Searching for the best lower bound from a fixed number of operators: one C–H σ bond and one C–O σ bond of methyloxirane with its C3–H10 bond stretched to 1.40 Å

Methyloxirane (C₃H₆O, SMILES CC1CO1, with its heavy atoms numbered from the left), with its C3–H10 bond stretched from 1.08 to 1.40 Å. We keep 4 electrons in 4 localized RHF/6-31G orbitals, and freeze the other 28. Filled in the mean field: 1 = σ(C3–O), 2 = σ(C3–H10). Empty: 3 = σ*(C3–H10), 4 = σ*(C3–O).

Let a_p and b_p remove an up and a down electron from orbital p, and E_pq = a_p†a_q + b_p†b_q. Then H = Σ h_pq E_pq + ½ Σ (pq|rs) (E_pq E_rs − δ_qr E_ps) is defined by these rounded integrals, with h_pq = h_qp and (pq|rs) = (qp|rs) = (rs|pq). Any others are set to zero. That can drop small repulsion integrals, apart from their mean field, which we add to h. With that and the rounding, this H is only a model of the active space. Energies are in millihartree.
h11 = −2378, h22 = −1877, h33 = −1358, h44 = −1415, h12 = −94, h13 = −25, h14 = −65, h23 = −194, h24 = −59, h34 = −56
(11|11) = 763, (11|22) = 360, (11|33) = 378, (11|44) = 666, (22|22) = 593, (22|33) = 571, (22|44) = 398, (33|33) = 591, (33|44) = 419, (44|44) = 648
(12|12) = 12, (13|13) = 13, (14|14) = 179, (23|23) = 162, (24|24) = 23, (34|34) = 24
(11|12) = 14, (11|13) = −9, (11|14) = −82, (11|23) = 98, (11|24) = 35, (11|34) = 22, (22|12) = 12, (22|13) = 22, (22|14) = 80, (22|23) = 7, (22|24) = 2, (22|34) = 4, (33|12) = 10, (33|13) = 19, (33|14) = 83, (44|12) = 11, (44|13) = −7, (44|14) = −17, (44|23) = 118, (44|24) = 20, (44|34) = 8
(12|13) = 11, (12|14) = 12, (12|23) = 11, (12|24) = 14, (12|34) = 13, (13|14) = 16, (13|24) = 12, (13|34) = 13, (14|23) = 40, (14|24) = −6, (14|34) = −12, (23|24) = 4, (23|34) = −3, (24|34) = 21

E₀ is the lowest energy of this finite-basis H for 4 electrons with total spin 0. ⟨H⟩ is linear in the moments γ_pq = ⟨E_pq⟩ and Γ(pq|rs) = ⟨E_pq E_rs⟩ − δ_qr γ_ps, the spin-free one- and two-electron reduced density matrices (RDMs). As H is real, we can take the state to be real, with γ_pq = γ_qp and Γ(pq|rs) = Γ(rs|pq) = Γ(qp|sr). Minimizing ⟨H⟩ over all values of the moments that meet a chosen set of necessary conditions is a semidefinite program, and gives a lower bound (the variational 2-RDM method, or bootstrap).

Our operators are the excitations E_pq, the triplet excitations M_pq = √6 b_p†a_q, the singlet pairs S_pq = b_q a_p + b_p a_q, the triplet pairs T_pq = √6 a_q a_p, the hole pairs S† and T†, and c_p = √2 a_p and c†. The square roots only clear fractions. Averaging a state over all directions of its spin leaves γ and Γ unchanged, so we always do so, for trial states too. Then γ and Γ determine the averages of our operators' products, through ⟨a_p†a_q⟩ = γ_pq/2, ⟨a_p†b_r†b_s a_q⟩ = [2Γ(pq|rs) + Γ(ps|rq)]/6 and ⟨a_p†a_r†a_s a_q⟩ = [Γ(pq|rs) − Γ(ps|rq)]/6, and the same with a and b exchanged.

The N-representability conditions that we impose are:
- Sum rules, two for the number of electrons and one for the total spin: Σ γ_pp = 4, Σ_r Γ(pq|rr) = 3γ_pq and Σ_r Γ(pr|rq) = 0.
- The square O†O has ⟨O†O⟩ ≥ 0 for every real combination O of the operators in a chosen basis, so that their moment matrix ⟨A†B⟩ is positive semidefinite. It has a block for each type of operator, and the constant 1 counts as type E. Complete blocks give the P (S, T), Q (S†, T†) and G (E, M) conditions.

For a cubic operator O, the three-body terms cancel in the anticommutator {O†, O} = O†O + OO†, which we take as its square. So ⟨{O†, O}⟩ ≥ 0 is one more condition on the same moments (Erdahl). Cubic operators in the basis get blocks of their own, with entries ⟨{A†, B}⟩. The blocks Ec and Ma hold the products E_pq c_r (spin 1/2) and M_pq a_r (spin 3/2), and if complete they give the T2 condition. Sc and Ta hold S_pq c_r (spin 1/2) and T_pq a_r (spin 3/2), and give T1. Not all are independent, as S_pq c_r + S_qr c_p + S_rp c_q = 0.

This H is small enough to diagonalize, so we do that first. To make a trial state, we take the main kets of the exact lowest state, and optimize and round their amplitudes. This trial state, which we don't normalize, gives an upper bound. In its kets, pq creates the singlet pair a_p†b_q† + a_q†b_p†, and pp creates a_p†b_p†.
ψ = 1000|11 22⟩ − 143|11 33⟩ − 92|22 44⟩ + 14|33 44⟩ + 12|12 34⟩ − 10|11 44⟩ − 9|22 34⟩ − 8|14 23⟩ + 7|14 22⟩ − 6|12 44⟩ − 5|12 33⟩ − 5|22 33⟩ − 4|11 34⟩ − 3|11 24⟩ + 2|13 44⟩ + 2|24 33⟩
Its energy is U ≈ −5780.572, and its correlation energy, counted from its first ket, is 43. The orbitals hold 1.98, 1.96, 0.04 and 0.02 electrons. By the gap we mean U minus the lower bound, and by a gain or loss a rise or fall of the lower bound. We also use E₀ to judge our progress and decide when to stop.

We start with every linear and quadratic operator in the basis. The bound is then −5781.662.

We may add 15 operators, and want the smallest gap. We first choose them greedily. At each step we look for single operators or small groups that would rule out the current minimizer, and shortlist them, mainly by cheap estimates that use ψ. We try each candidate by solving again, and keep the one that raises the bound most per operator. Those that we show or work through are picked afterwards: the winner, and a sample that favours large gains and violations. Choices are made before rounding, and ties or very near ties are broken arbitrarily. Gains, losses and computed bounds follow from the rounded gaps, so a very small gain or loss shows as zero. Moments, matrix entries, weights and other diagnostics are each rounded from unrounded values, so they can disagree in the last digits, or show as zero when small. Numbers are computed in floating point unless they are called proved. Proved bounds are rounded outwards, and the windows between them come from the printed numbers, as do percentages. By the minimizer we mean the optimal moments, taken near their analytic centre if they aren't unique.

The dual solution is a certificate: it writes ⟨H⟩ as the bound plus nonnegative terms, such as weighted squares. A term's slack is its value in ψ, so the slacks add up to the gap and show where the bound, or ψ, falls short. In a tight certificate, an operator's square can therefore have a large weight only if the operator nearly annihilates ψ. A certificate's split into squares isn't unique, so squares that we quote in different places can come from different splits. If a square averages to −v at the minimizer, forcing it up to zero should raise the bound by about kv²/2, where k is its stiffness. A new operator often gains more than that, since it allows other squares too. One extra solve gives the stiffness of every square: 1/k = gᵀ(∇²Φ)⁻¹g, where g is the gradient of that average with respect to the independent moments, and Φ = −μ Σ log det is the interior-point solver's barrier, summed over the blocks and scalar inequalities, at the central path's point with μ = gap/200.

Step 1. The gap is 1.090. We try 22 candidates, and show 7.
Terms with most slack, taking at most one from each block: the square of E33 + E22 − 0.32 E34 − 1.99 + … with weight 281 has 0.38; the square of M44 + 0.62 M11 + 0.56 M14 + 0.4 M33 + … with weight 104 has 0.18.
(a) The minimizer has Γ(12|34) = −0.019 (−0.014 in ψ; coefficient 26 in ⟨H⟩, counting every term with this moment) and Γ(34|34) = 0.0068 (0.0038 in ψ; coefficient 24 in ⟨H⟩). For A = S34c2, B = S44c1 and C = S33c1,
⟨{A†, A}⟩ = 4 − 2γ22 − 2γ33 − 2γ44 + Γ(22|33) + Γ(22|44) + 2Γ(33|44) + 2Γ(34|43) = 0.003
⟨{A†, B}⟩ = 2Γ(12|43) = −0.0014, ⟨{B†, B}⟩ = 8 − 4γ11 − 8γ44 + 4Γ(11|44) + 4Γ(44|44) = 0.002
⟨{A†, C}⟩ = 2Γ(12|34) = −0.038, ⟨{B†, C}⟩ = 4Γ(34|34) = 0.027, ⟨{C†, C}⟩ = 8 − 4γ11 − 8γ33 + 4Γ(11|33) + 4Γ(33|33) = 0.22
So O = A − 0.7B + 0.3C has ⟨{O†, O}⟩ = −0.0084, against 0.0040 in ψ.
Adding S33c1, S34c2 and S44c1 would give the enlarged matrix the lowest eigenvalue −0.0062, whose eigenvector's square has stiffness 27000, which suggests a gain of 0.52. They gain 0.434, though none of them helps alone.
(b) The minimizer has Γ(44|44) = 0.0186 (0.0172 in ψ) and Γ(12|34) = −0.019 (−0.014 in ψ; coefficient 26 in ⟨H⟩). For A = M41a4, B = M42a3 and C = M32a4,
⟨{A†, A}⟩ = 3γ44 − Γ(11|44) − 2Γ(14|41) − 3Γ(44|44) = 0.000
⟨{A†, B}⟩ = Γ(12|43) − Γ(13|42) = 0.0000, ⟨{B†, B}⟩ = 3γ44 + Γ(22|33) − 2Γ(22|44) − Γ(23|32) − Γ(24|42) − 2Γ(33|44) − Γ(34|43) = 0.001
⟨{A†, C}⟩ = −2Γ(12|34) − Γ(14|32) = 0.024, ⟨{B†, C}⟩ = −3Γ(34|34) = −0.020, ⟨{C†, C}⟩ = 3γ33 − 2Γ(22|33) + Γ(22|44) − Γ(23|32) − Γ(24|42) − 2Γ(33|44) − Γ(34|43) = 0.16
So O = A − 0.7B − 0.2C has ⟨{O†, O}⟩ = −0.0083, against 0.00093 in ψ.
Adding M32a4, M41a4 and M42a3 would give eigenvalue −0.0053 and stiffness 68000, so we expect 1.0. They gain 0.661, though none of them helps alone.
Gains from other candidates: E21c1, E34c1 and E43c1 → 0.287; E24c3 and E42c3 → 0.113; M12a4 and M22a3 → 0.213; S24c3 → 0.050; S33c2, S34c1 and S44c2 → 0.434.
We keep M32a4, M41a4 and M42a3.

Step 2. The gap is 0.429. We try 29 candidates, and show 8.
Slack in each block or other part of the certificate, leaving out any that rounds to zero: E 0.212, M 0.042, S 0.039, S† 0.025, T 0.031, T† 0.031, Ma 0.049.
Terms with most slack: the square of E23 − 0.97 E33 − 0.96 E22 + 1.93 + … with weight 171 has 0.12; the square of M41a4 − 0.81 M42a3 − 0.17 M32a4 with weight 116 has 0.05.
(a) The minimizer has Γ(33|44) = 0.0036 (0.0022 in ψ) and Γ(12|43) = −0.0012 (−0.0007 in ψ; coefficient 26 in ⟨H⟩). For A = M42a3 and B = M31a3,
⟨{A†, A}⟩ = 3γ44 + Γ(22|33) − 2Γ(22|44) − Γ(23|32) − Γ(24|42) − 2Γ(33|44) − Γ(34|43) = 0.00049
⟨{A†, B}⟩ = −2Γ(12|43) − Γ(13|42) = 0.0026, ⟨{B†, B}⟩ = 3γ33 − Γ(11|33) − 2Γ(13|31) − 3Γ(33|33) = 0.0063
So O = A − 0.4B has ⟨{O†, O}⟩ = −0.00058, against 0.00089 in ψ.
Adding M31a3 would give eigenvalue −0.0011 and stiffness 18000, so we expect 0.011. It gains 0.013.
(b) The minimizer has Γ(33|44) = 0.0036 (0.0022 in ψ) and Γ(12|43) = −0.0012 (−0.0007 in ψ; coefficient 26 in ⟨H⟩). For A = M33a4, B = M12a3 and C = M41a3,
⟨{A†, A}⟩ = 3γ33 − 3Γ(33|33) − Γ(33|44) − 2Γ(34|43) = −0.0001
⟨{A†, B}⟩ = Γ(12|43) + 2Γ(13|42) = −0.0017, ⟨{B†, B}⟩ = 3γ11 − 2Γ(11|22) − 2Γ(11|33) − Γ(12|21) − Γ(13|31) + Γ(22|33) − Γ(23|32) = 0.0014
⟨{A†, C}⟩ = 3Γ(14|34) = 0.004, ⟨{B†, C}⟩ = −3Γ(12|14) = 0.007, ⟨{C†, C}⟩ = 3γ44 + Γ(11|33) − 2Γ(11|44) − Γ(13|31) − Γ(14|41) − 2Γ(33|44) − Γ(34|43) = 0.17
So O = A + 0.7B − 0.1C has ⟨{O†, O}⟩ = −0.0019, against 0.0014 in ψ.
Adding M12a3, M33a4 and M41a3 would give eigenvalue −0.0016 and stiffness 30000, so we expect 0.038. They gain 0.041, and separately they gain 0.000, 0.002 and 0.007.
(c) The minimizer has Γ(12|34) = −0.018 (−0.014 in ψ; coefficient 26 in ⟨H⟩) and Γ(44|44) = 0.01748 (0.01715 in ψ). For A = M41a4, B = M32a4 and C = M13a4,
⟨{A†, A}⟩ = 3γ44 − Γ(11|44) − 2Γ(14|41) − 3Γ(44|44) = 0.00323
⟨{A†, B}⟩ = −2Γ(12|34) − Γ(14|32) = 0.0229, ⟨{B†, B}⟩ = 3γ33 − 2Γ(22|33) + Γ(22|44) − Γ(23|32) − Γ(24|42) − 2Γ(33|44) − Γ(34|43) = 0.167
⟨{A†, C}⟩ = −3Γ(13|14) = 0.066, ⟨{B†, C}⟩ = −3Γ(13|23) = −0.03, ⟨{C†, C}⟩ = 3γ11 − 2Γ(11|33) − 2Γ(11|44) − Γ(13|31) − Γ(14|41) + Γ(33|44) − Γ(34|43) = 5.82
So O = A − 0.14B − 0.01C has ⟨{O†, O}⟩ = −0.00073, against 0.00061 in ψ.
Adding M13a4 would give eigenvalue −0.00080 and stiffness 120000, so we expect 0.038. It gains 0.043.
Gains from other candidates: M11a2 → 0.026; M12a4 → 0.037; M21a2 → 0.013; M23a4 → 0.005; S11c4, S13c2 and S23c1 → 0.020.
We keep M13a4, which takes two electrons from σ*(C3–H10) and σ*(C3–O) and puts one into σ(C3–O).

Step 3. The gap is 0.386. We try 29 candidates, and show 10.
The minimizer has Γ(12|34) = −0.0174 (−0.0143 in ψ; coefficient 26 in ⟨H⟩) and Γ(44|44) = 0.01747 (0.01715 in ψ). For A = M41a4, B = M22a3, C = M32a4 and D = M13a4,
⟨{A†, A}⟩ = 3γ44 − Γ(11|44) − 2Γ(14|41) − 3Γ(44|44) = 0.00317
⟨{A†, B}⟩ = 0, ⟨{B†, B}⟩ = 3γ22 − 3Γ(22|22) − Γ(22|33) − 2Γ(23|32) = 0.0033
⟨{A†, C}⟩ = −2Γ(12|34) − Γ(14|32) = 0.0209, ⟨{B†, C}⟩ = −3Γ(23|43) = −0.0094, ⟨{C†, C}⟩ = 3γ33 − 2Γ(22|33) + Γ(22|44) − Γ(23|32) − Γ(24|42) − 2Γ(33|44) − Γ(34|43) = 0.168
⟨{A†, D}⟩ = −3Γ(13|14) = 0.053, ⟨{B†, D}⟩ = 2Γ(12|24) + Γ(14|22) = 0.000, ⟨{C†, D}⟩ = −3Γ(13|23) = −0.03, ⟨{D†, D}⟩ = 3γ11 − 2Γ(11|33) − 2Γ(11|44) − Γ(13|31) − Γ(14|41) + Γ(33|44) − Γ(34|43) = 5.82
So O = A − 0.4B − 0.15C − 0.01D has ⟨{O†, O}⟩ = −0.00049, against 0.00065 in ψ.
Adding M22a3 would give eigenvalue −0.00052 and stiffness 120000, so we expect 0.016. It gains 0.040.
Other candidates:
add | lowest eigenvector of the enlarged matrix | eigenvalue −v | eigenvector's square in ψ | k | kv²/2 | gain
M11a2 | 0.6 M42a3 + 0.6 M11a2 − 0.4 M41a4 + 0.09 M32a4 + … | −0.00036 | 0.00020 | 71000 | 0.005 | 0.013
M12a4 | 0.8 M41a4 − 0.5 M42a3 − 0.1 M32a4 − 0.05 M12a4 + … | −0.00045 | 0.00029 | 200000 | 0.020 | 0.043
M21a2 | 0.7 M42a3 + 0.6 M21a2 + 0.4 M41a4 − 0.04 M32a4 + … | −0.0010 | 0.00029 | 37000 | 0.019 | 0.016
M21a4, M31a3, M42a4 | 0.7 M31a3 − 0.5 M42a3 − 0.3 M42a4 − 0.3 M41a4 + … | −0.0024 | 0.00040 | 10000 | 0.029 | 0.062
M31a3 | 0.8 M31a3 − 0.6 M42a3 − 0.3 M41a4 + 0.1 M32a4 + … | −0.0016 | 0.00077 | 13000 | 0.017 | 0.016
M32a3 | 0.6 M41a4 − 0.6 M32a3 + 0.5 M42a3 − 0.04 M32a4 + … | −0.00077 | 0.00023 | 48000 | 0.014 | 0.046
M41a2 | 0.9 M41a4 − 0.4 M42a3 − 0.1 M32a4 + 0.011 M41a2 + … | −0.00067 | 0.00059 | 62000 | 0.014 | 0.036
M41a3 | 0.7 M41a4 + 0.7 M42a3 − 0.05 M41a3 − 0.05 M32a4 + … | −0.00035 | 0.00025 | 400000 | 0.025 | 0.022
S14c2, S23c4, S44c1 | 0.8 S44c1 − 0.5 S23c4 + 0.2 S14c2 | −0.0012 | 0.00060 | 28000 | 0.020 | 0.013
We keep M32a3, which takes two electrons from σ(C3–H10) and σ*(C3–H10) and puts one into σ*(C3–H10). The new certificate has M32a3 in the square of M41a4 − 0.48 M32a3 + 0.19 M42a3 − 0.09 M32a4 + …, with weight 108, and its cross terms with M32a3 supply −60 of the coefficient −112 of γ34 in ⟨H⟩.

Step 4. The gap is 0.340. We try 25 candidates.
As a check, we then solve for each operator not yet in block Ma, with these gains: M11a2 → 0.025; M11a3 → 0.018; M11a4 → 0.003; M12a3 → 0.002; M12a4 → 0.047; M21a2 → 0.019; M21a3 → 0.002; M21a4 → 0.011; M22a3 → 0.055; M22a4 → 0.002; M23a4 → 0.007; M31a2 → 0.001; M31a3 → 0.019; M31a4 → 0.020; M33a4 → 0.002; M41a2 → 0.042; M41a3 → 0.014; M42a4 → 0.025; M43a4 → 0.001.
The best of these is also the best of our candidates. We keep M22a3, which takes two electrons from σ(C3–H10) and σ*(C3–H10) and puts one into σ(C3–H10).

Step 5. The gap is 0.285. We try 25 candidates, and show 7.
Slack by part: E 0.168, M 0.021, S 0.021, S† 0.024, T 0.018, T† 0.018, Ma 0.015.
Terms with most slack: the square of E23 − 0.5 E14 − 0.48 E33 + 0.95 + … with weight 256 has 0.09.
(a) The minimizer has Γ(33|44) = 0.0030 (0.0022 in ψ). For A = M42a3, B = M32a4, C = M41a3 and D = M13a4,
⟨{A†, A}⟩ = 3γ44 + Γ(22|33) − 2Γ(22|44) − Γ(23|32) − Γ(24|42) − 2Γ(33|44) − Γ(34|43) = 0.00108
⟨{A†, B}⟩ = −3Γ(34|34) = −0.0119, ⟨{B†, B}⟩ = 3γ33 − 2Γ(22|33) + Γ(22|44) − Γ(23|32) − Γ(24|42) − 2Γ(33|44) − Γ(34|43) = 0.167
⟨{A†, C}⟩ = Γ(12|33) − 2Γ(12|44) − Γ(13|32) − Γ(14|42) = 0.0028, ⟨{B†, C}⟩ = 0, ⟨{C†, C}⟩ = 3γ44 + Γ(11|33) − 2Γ(11|44) − Γ(13|31) − Γ(14|41) − 2Γ(33|44) − Γ(34|43) = 0.167
⟨{A†, D}⟩ = 3Γ(14|24) = 0.0359, ⟨{B†, D}⟩ = −3Γ(13|23) = −0.04, ⟨{C†, D}⟩ = 3Γ(14|14) = −0.55, ⟨{D†, D}⟩ = 3γ11 − 2Γ(11|33) − 2Γ(11|44) − Γ(13|31) − Γ(14|41) + Γ(33|44) − Γ(34|43) = 5.82
So O = A + 0.07B − 0.05C − 0.01D has ⟨{O†, O}⟩ = −0.00026, against 0.000076 in ψ.
Adding M41a3 would give eigenvalue −0.00036 and stiffness 150000, so we expect 0.010. It gains 0.023.
(b) The minimizer has Γ(13|22) = −0.008 (0.000 in ψ; coefficient 44 in ⟨H⟩) and Γ(11|24) = −0.023 (−0.011 in ψ; coefficient 70 in ⟨H⟩). For A = S33c2, B = S13c2 and C = S14c3,
⟨{A†, A}⟩ = 8 − 4γ22 − 8γ33 + 4Γ(22|33) + 4Γ(33|33) = 0.0018
⟨{A†, B}⟩ = −4γ13 + 2Γ(13|22) + 4Γ(13|33) = −0.0015, ⟨{B†, B}⟩ = 4 − 2γ11 − 2γ22 − 2γ33 + Γ(11|22) + 2Γ(11|33) + 2Γ(13|31) + Γ(22|33) = 0.0003
⟨{A†, C}⟩ = −2Γ(12|43) − 2Γ(13|42) = 0.0033, ⟨{B†, C}⟩ = γ24 − Γ(11|24) − Γ(12|41) + Γ(23|34) = 0.0005, ⟨{C†, C}⟩ = 4 − 2γ11 − 2γ33 − 2γ44 + Γ(11|33) + 2Γ(11|44) + 2Γ(14|41) + Γ(33|44) = 0.004
So O = A + 0.9B − 0.7C has ⟨{O†, O}⟩ = −0.0039, against 0.0013 in ψ.
Adding S13c2, S14c3 and S33c2 would give eigenvalue −0.0017 and stiffness 10000, so we expect 0.014. They gain 0.015, though none of them helps alone.
Gains from other candidates: M11a3 → 0.006; M12a4 → 0.010; M21a2 → 0.019; M31a3 → 0.019; M33a4 → 0.002.
We keep M41a3, which takes two electrons from σ(C3–O) and σ*(C3–H10) and puts one into σ*(C3–O). The new certificate has M41a3 in the square of M42a3 − 0.26 M41a4 + 0.1 M32a4 − 0.03 M41a3 + …, with weight 176, and its cross terms with M41a3 supply 21 of the coefficient 22 of Γ(12|44) in ⟨H⟩.

In tables, O combines the new operators, and perhaps some already in the basis, so that its square has a negative average at the minimizer.

Steps 6 to 9, showing only what we keep:
step | gap | add | O | ⟨{O†, O}⟩ | in ψ | gain
6 | 0.262 | M23a4 | M32a3 + 0.8 M42a3 − 0.1 M32a4 − 0.1 M41a3 + 0.03 M23a4 | −0.0010 | 0.00022 | 0.029
7 | 0.233 | M21a2 | M21a2 + M42a3 | −0.0019 | 0.00058 | 0.042
8 | 0.191 | M33a4, M42a4 | M42a4 − 0.9 M33a4 − 0.4 M22a3 + 0.2 M41a3 | −0.0015 | 0.0018 | 0.045
9 | 0.146 | M12a3, M12a4, M31a2 | M21a2 − 0.8 M22a3 + 0.5 M12a3 + 0.1 M12a4 − 0.1 M32a4 + 0.01 M31a2 | −0.0012 | 0.00018 | 0.058

With 14 operators added, the bound is −5780.660 and the gap is 0.088. We stop here, because the gap is already small enough. From now on we allow only 14 operators, instead of 15.

Later choices can make earlier ones redundant, so we next try swaps. We take out each of the added operators in turn, try up to 20 likely others in its place, and list the best of them. For up to seven rounds we make the best swap, unless it gains very little. After the first round, a table may show only the best swap and a random sample of the others.

Swap 1. The gap is 0.088.
Slack by part: E 0.034, M 0.011, S 0.013, S† 0.010, Ma 0.020.
Terms with most slack: the square of E14 + 0.17 E23 + 0.13 E33 − 0.26 + … with weight 459 has 0.034; the square of M21a2 + 0.37 M42a4 − 0.31 M33a4 − 0.16 M42a3 + … with weight 188 has 0.013.
take out | gap without it | put in | gap then
M12a3 | 0.114 | M41a2 | 0.090
M12a4 | 0.105 | M11a3 | 0.084
M13a4 | 0.154 | M41a2 | 0.095
M21a2 | 0.134 | M31a3 | 0.088
M22a3 | 0.159 | M43a4 | 0.129
M23a4 | 0.162 | M31a4 | 0.110
M31a2 | 0.117 | M41a2 | 0.091
M32a3 | 0.150 | M11a2 | 0.088
M32a4 | 0.160 | M41a2 | 0.105
M33a4 | 0.120 | M21a3 | 0.087
M41a3 | 0.164 | M31a4 | 0.106
M41a4 | 0.099 | M41a2 | 0.075
M42a3 | 0.262 | M31a4 | 0.112
M42a4 | 0.108 | M11a3 | 0.088
We swap M41a4 for M41a2.

Swap 2. The gap is 0.075.
take out | gap without it | put in | gap then
M12a3 | 0.099 | M31a4 | 0.088
M12a4 | 0.112 | M31a4 | 0.080
M23a4 | 0.264 | M31a3 | 0.139
M33a4 | 0.104 | M21a3 | 0.072
M42a3 | 0.216 | M31a4 | 0.093
M42a4 | 0.204 | M11a2 | 0.075
Without M33a4, the minimizer has Γ(11|23) = 0.0015 (−0.0004 in ψ; coefficient 196 in ⟨H⟩) and Γ(14|32) = 0.0132 (0.0126 in ψ; coefficient 80 in ⟨H⟩). For A = M21a2, B = M21a3, C = M32a4 and D = M31a2,
⟨{A†, A}⟩ = 3γ22 − Γ(11|22) − 2Γ(12|21) − 3Γ(22|22) = 0.00098
⟨{A†, B}⟩ = Γ(11|23) − Γ(12|31) − 3Γ(22|23) = 0.00364, ⟨{B†, B}⟩ = 3γ22 − 2Γ(11|22) + Γ(11|33) − Γ(12|21) − Γ(13|31) − 2Γ(22|33) − Γ(23|32) = 0.169
⟨{A†, C}⟩ = Γ(12|34) + 2Γ(14|32) = 0.01205, ⟨{B†, C}⟩ = 0, ⟨{C†, C}⟩ = 3γ33 − 2Γ(22|33) + Γ(22|44) − Γ(23|32) − Γ(24|42) − 2Γ(33|44) − Γ(34|43) = 0.169
⟨{A†, D}⟩ = 3γ23 − 2Γ(11|23) − Γ(12|31) − 3Γ(22|23) = −0.0021, ⟨{B†, D}⟩ = −3Γ(23|23) = 0.838, ⟨{C†, D}⟩ = Γ(12|24) + Γ(13|34) − Γ(14|22) + 2Γ(14|33) = −0.035, ⟨{D†, D}⟩ = 3γ33 + Γ(11|22) − 2Γ(11|33) − Γ(12|21) − Γ(13|31) − 2Γ(22|33) − Γ(23|32) = 5.82
So O = A − 0.07B − 0.07C + 0.01D has ⟨{O†, O}⟩ = −0.00014, against 0.00037 in ψ.
We swap M33a4 for M21a3.

Swap 3. The gap is 0.072.
take out | gap without it | put in | gap then
M12a3 | 0.095 | M31a3 | 0.087
M12a4 | 0.093 | M31a3 | 0.078
M13a4 | 0.164 | M11a3 | 0.105
M21a2 | 0.106 | M33a4 | 0.075
M21a3 | 0.104 | M33a4 | 0.075
M22a3 | 0.137 | M31a3 | 0.113
M23a4 | 0.237 | M31a3 | 0.095
M31a2 | 0.099 | M33a4 | 0.081
M32a3 | 0.160 | M11a2 | 0.072
M32a4 | 0.174 | M31a3 | 0.084
M41a2 | 0.100 | M11a3 | 0.075
M41a3 | 0.293 | M22a4 | 0.097
M42a3 | 0.240 | M22a4 | 0.102
M42a4 | 0.124 | M11a2 | 0.072
These swaps would gain very little, if anything, so we stop.

A greedy search favours the blocks that it has already opened. So for each block that lacks more than 4 operators at the start, we also try filling it first, and using the others only once it stops gaining. In both stages we undo any last steps that gain little per operator. These are the operators picked, with the gap after each:
Block Ec first: E21c1, E34c1 and E43c1 → 0.803; E14c4 → 0.718; E31c4 → 0.615; E41c3 → 0.548; E31c3 → 0.508; E44c1 → 0.478; E13c4 → 0.456; E32c1 → 0.435; E42c3 → 0.409; E24c3 → 0.376; E32c3 and E33c2 → 0.342.
Block Ma first: we end with the same operators as the greedy search.
Block Sc first: S13c4, S33c2, S34c1 and S44c2 → 0.416; S22c1 and S33c1 → 0.323; S22c4 → 0.270; S24c1 → 0.241; S34c2 → 0.215; S44c3 → 0.175; S44c1 → 0.147; S11c4 → 0.121; S23c4 → 0.099; S33c4 → 0.082.
We also try a beam search, with a tighter shortlist. It extends each basis by only its most promising candidates, and keeps the best four such bases of each size, counting those with equal gaps as one. It picks these, with the gap after each: M32a4, M41a4 and M42a3 → 0.429; M13a4 → 0.386; M32a3 → 0.340; M22a3 → 0.285; M31a4 → 0.263; M23a4 → 0.217; M11a2 and M11a4 → 0.172; M21a2 → 0.149; M22a4 → 0.125; M21a3 and M41a2 → 0.082.

We can also work downwards, by completing blocks and then repeatedly dropping the new operators that the certificate needs least, until few enough are left:
blocks completed | new operators | gap with them all | left after pruning | gap
Ec | 64 | 0.018 | E11c1, E12c2, E13c3, E13c4, E14c1, E21c3, E22c1, E32c4, E33c1, E33c4, E34c2, E34c3, E41c4, E44c1 | 0.638
Ma | 24 | 0.053 | M11a4, M12a4, M13a4, M21a2, M21a4, M23a4, M31a3, M31a4, M32a4, M33a4, M41a2, M41a3, M42a4, M43a4 | 0.084
Sc | 24 | 0.053 | S11c2, S11c3, S11c4, S13c2, S14c2, S22c1, S22c4, S23c1, S24c1, S33c1, S33c4, S34c1, S44c2, S44c3 | 0.095
all | 116 | 0.018 | E11c3, E11c4, E12c4, E13c1, E14c1, E21c1, E21c3, E22c4, E34c1, E34c3, E42c1, E42c2, E44c3, E44c4 | 0.603

The best choice that we kept is M12a3, M12a4, M13a4, M21a2, M21a3, M22a3, M23a4, M31a2, M32a3, M32a4, M41a2, M41a3, M42a3 and M42a4, with a gap of 0.072 against the greedy 0.088. It has 12 operators in common with the greedy choice.

Completing every cubic block would leave a gap of 0.018.

The sum-of-squares certificate for the conditions that we chose, rounded to rational numbers and verified in exact arithmetic, proves E₀ ≥ −5780.644. These are some of its main squares:
weight | operator | slack
189 | S33 − 0.3 S34 + 0.14 S22 + 0.09 S44 + … | 0.003
181 | E14 + 0.57 E23 + 0.13 E13 + 0.11 E32 + … | 0.021
244 | M42a4 + 0.16 M32a3 + 0.13 M41a3 + 0.08 M21a2 + … | 0.002
189 | M21a2 − 0.09 M32a4 + 0.04 M42a3 − 0.04 M21a3 + … | 0.010
154 | M32a3 + 0.28 M22a3 − 0.11 M32a4 − 0.09 M42a3 + … | 0.001
141 | M42a3 − 0.35 M12a3 + 0.1 M22a3 + 0.05 M32a4 + … | 0.001
To see why S33 and S22 go together, note that S33|11 33⟩ = S22|11 22⟩. These kets have amplitudes −143 and 1000 in ψ, so they cancel in S33 + 0.14 S22. Its square averages to 0.00038 in ψ, against 0.080 for S33 alone.
Note that E23|11 33⟩ = E32|11 22⟩. These kets have amplitudes −143 and 1000 in ψ, so they cancel in E23 + 0.14 E32. Its square averages to 0.0017 in ψ, against 0.042 for E23 alone.
Since M42a3 takes an electron from the nearly empty σ*(C3–H10), and its adjoint takes an electron from the nearly empty σ*(C3–O), both nearly annihilate ψ, and its square averages to only 0.0011 there.

With the trial state, we have proved −5780.644 ≤ E₀ ≤ −5780.572, a window of 0.072, or 0.17% of ψ's correlation energy. Our earlier diagonalization gave E₀ ≈ −5780.590, so the lower bound is off by 0.054 and the upper by 0.018.